Weighted cluster bounds for the spinless t–V model on the square lattice at n = 1/2

Spinless fermions move on an infinite two-dimensional lattice. The bond vectors, in the lattice basis, are (1,0), (0,1). Each site has four bonds.

  H = Σ_bonds [−t T_ij + V q_i q_j],

with T_ij = c†_i c_j + h.c. and q_i = n_i − ½. Here t = 1 and V = −1. There are n = 1/2 fermions per site, and e is the ground-state energy per site. How well do clusters of 2 to 14 sites bound e from below?

Bounds are rounded outwards (lower ones down, upper ones up), and a tiny safety margin can shift even round values. Unless stated otherwise, gaps and percentages come from the printed numbers.

Single bonds. First write H as a sum of two-site operators h.
  2 per cell: h = −T_12 − q_1 q_2. With N = 0 to 2 fermions the lowest levels are −0.25, −0.75 and −0.25.
The minima add, so e ≥ 2 × (−0.75) = −1.5000.

Upper bounds come from trial states. Uncorrelated sites, filled at random, have energy 0. A Hartree–Fock state with about equal densities on all sites gives e ≤ −0.7284. Separate strips holding 9/10 of the bonds, in matrix-product states of bond dimension 50, give e ≤ −0.6890. A gap is the distance from a lower bound to −0.7284, relative to the energy 0.7284 gained over the uncorrelated sites.

Anderson's clusters. Averaging a ground state over the lattice's symmetries keeps its energy and gives equivalent terms equal means. So if a cluster operator h has the same total coefficient, for each type of term, as one cell of H, then e = ⟨h⟩, which is at least the lowest level λ of h over all sectors of particle number. Particle–hole symmetry makes a chemical potential unnecessary. A cluster's means refer to the lowest state of h, or to a mixture if there are several. The table gives the lower bound on e when each total is shared equally, and when the shares are optimized. Sites are named by position, so 10 is the site at (1,0).
row | sites | shape | bonds | largest sector | equal weights | optimized | gap | seconds
(a) | 00 01 10 | path | 2 | 3 | −1.1862 | −1.1862 | 63% | <0.1
(b) | 00 01 10 11 | 4-ring | 4 | 6 | −1.0001 | −1.0001 | 37% | <0.1
(c) | 00 01 02 11 | star | 3 | 6 | −1.0352 | −1.0352 | 42% | <0.1
(d) | 00 01 02 10 11 | 4-ring, one dangling site | 5 | 10 | −0.9766 | −0.9389 | 29% | <0.1
(e) | 01 10 11 12 21 | star | 4 | 10 | −0.9431 | −0.9431 | 29% | <0.1
(f) | 00 01 02 10 11 12 | two 4-rings | 7 | 20 | −0.9516 | −0.9114 | 25% | <0.1
(g) | 01 02 10 11 12 21 | 4-ring, two dangling sites | 6 | 20 | −0.9403 | −0.9070 | 25% | <0.1
(h) | 00 01 02 10 11 12 21 | two 4-rings, one dangling site | 8 | 35 | −0.9454 | −0.8971 | 23% | <0.1
(i) | 00 01 02 10 11 12 20 21 | three 4-rings | 10 | 70 | −0.9185 | −0.8710 | 20% | 0.1
(j) | 01 02 10 11 12 13 21 22 | two 4-rings, two dangling sites | 9 | 70 | −0.9560 | −0.8963 | 23% | <0.1
(k) | 00 01 02 10 11 12 20 21 22 | four 4-rings | 12 | 126 | −0.8994 | −0.8621 | 18% | <0.1
(l) | 01 02 03 10 11 12 13 21 22 | three 4-rings, one dangling site | 11 | 126 | −0.9111 | −0.8636 | 19% | 0.3
(m) | 01 02 03 10 11 12 13 21 22 23 | four 4-rings, one dangling site | 13 | 252 | −0.8839 | −0.8480 | 16% | 0.4
(n) | 01 02 10 11 12 13 20 21 22 31 | three 4-rings, two dangling sites | 12 | 252 | −0.9050 | −0.8588 | 18% | 0.4
(o) | 00 01 02 03 10 11 12 13 20 21 22 23 | six 4-rings | 17 | 924 | −0.8730 | −0.8350 | 15% | 0.8
(p) | 01 02 03 10 11 12 13 14 21 22 23 32 | four 4-rings, three dangling sites | 15 | 924 | −0.8747 | −0.8388 | 15% | 1
(q) | 01 02 03 10 11 12 13 20 21 22 23 30 31 32 | seven 4-rings | 20 | 3432 | −0.8671 | −0.8252 | 13% | 2
(r) | 01 02 03 10 11 12 13 14 20 21 22 23 31 32 | six 4-rings, one dangling site | 19 | 3432 | −0.8662 | −0.8232 | 13% | 15
With equal weights (f), (h), (j) and (n) each lose to some smaller cluster. Optimized, (k) with 9 sites beats every equal-weight row. At equal size, optimized (g) beats (f) and (r) beats (q) despite having fewer bonds.

Number the sites as listed, from 1. Row (d) has bonds 12 14 23 25 45. Its optimized weights round to
  h = −0.99(T_12 + T_25)/2 − 0.62(T_14 + T_45)/2 − 0.39 T_23 − 0.95(q_1 q_2 + q_2 q_5)/2 − 0.39(q_1 q_4 + q_4 q_5)/2 − 0.66 q_2 q_3.
With 0, 1, 2, … fermions the lowest levels are about −0.50, −0.938, −0.940, −0.940, −0.938, −0.50. The proved minimum gives e ≥ −0.9397. A separate certificate, not shown, has less rounded coefficients, and its own minimum over all particle numbers gives −0.9389.

Row (f) has bonds 12 14 23 25 36 45 56. Its optimized weights round to
  h = −1.17(T_12 + T_23 + T_45 + T_56)/4 − 0.37(T_14 + T_36)/2 − 0.46 T_25 − 1.39(q_1 q_2 + q_2 q_3 + q_4 q_5 + q_5 q_6)/4 − 0.23(q_1 q_4 + q_3 q_6)/2 − 0.38 q_2 q_5.
The levels are about −0.50, −0.85, −0.910, −0.912, −0.910, −0.85, −0.50. The proved minimum gives e ≥ −0.9125. A separate certificate with less rounded coefficients gives −0.9114.

Row (g) has bonds 12 14 25 34 45 46. Its optimized weights round to
  h = −0.26(T_12 + T_25)/2 − 0.82(T_14 + T_45)/2 − 0.92(T_34 + T_46)/2 − 0.39(q_1 q_2 + q_2 q_5)/2 − 0.37(q_1 q_4 + q_4 q_5)/2 − 1.24(q_3 q_4 + q_4 q_6)/2.
The levels are about −0.50, −0.907, −0.907, −0.907, −0.907, −0.907, −0.50. The proved minimum gives e ≥ −0.9071. A separate certificate with less rounded coefficients gives −0.9070.

Row (k) has bonds 12 14 23 25 36 45 47 56 58 69 78 89. In its certificate, h is the sum over rows of the coefficient times the average of the operators.
operators | equal share | mean at equal shares (uncertified) | optimized coefficient, rounded
T_ij, total −2:
  T_12, T_14, T_23, T_36, T_47, T_69, T_78, T_89 | 2/3 | 0.52 | −0.65
  T_25, T_45, T_56, T_58 | 1/3 | 0.35 | −1.35
q_i q_j, total −2:
  q_1 q_2, q_1 q_4, q_2 q_3, q_3 q_6, q_4 q_7, q_6 q_9, q_7 q_8, q_8 q_9 | 2/3 | −0.03 | −0.39
  q_2 q_5, q_4 q_5, q_5 q_6, q_5 q_8 | 1/3 | 0.01 | −1.61
The levels are about −0.50, −0.76, −0.80, −0.862, −0.845, −0.845, −0.862, −0.80, −0.76, −0.50. The proved minimum gives e ≥ −0.8621. Equal weights let ⟨T_12⟩ exceed ⟨T_25⟩ by 0.17, and the optimum brings both to about 0.44.

Reweighting (k) gains 0.0373, or 22% of its gap at equal weights. By the unrounded bounds of separate runs, reweighting only T_ij gives 61% of that gain and only q_i q_j gives 17%.

The gap 0.1337 of (k) splits among the terms of H by the difference of their uncertified means:
term | coefficient per site | mean in the bound | in the best trial state | part of the gap
T_ij | −2 | 0.441 | 0.405 | 0.072
q_i q_j | −2 | −0.010 | −0.041 | 0.062

Result: −0.8232 ≤ e ≤ −0.7284, a gap of 13%. The lower bound comes from row (r), by a separate certificate that is not shown.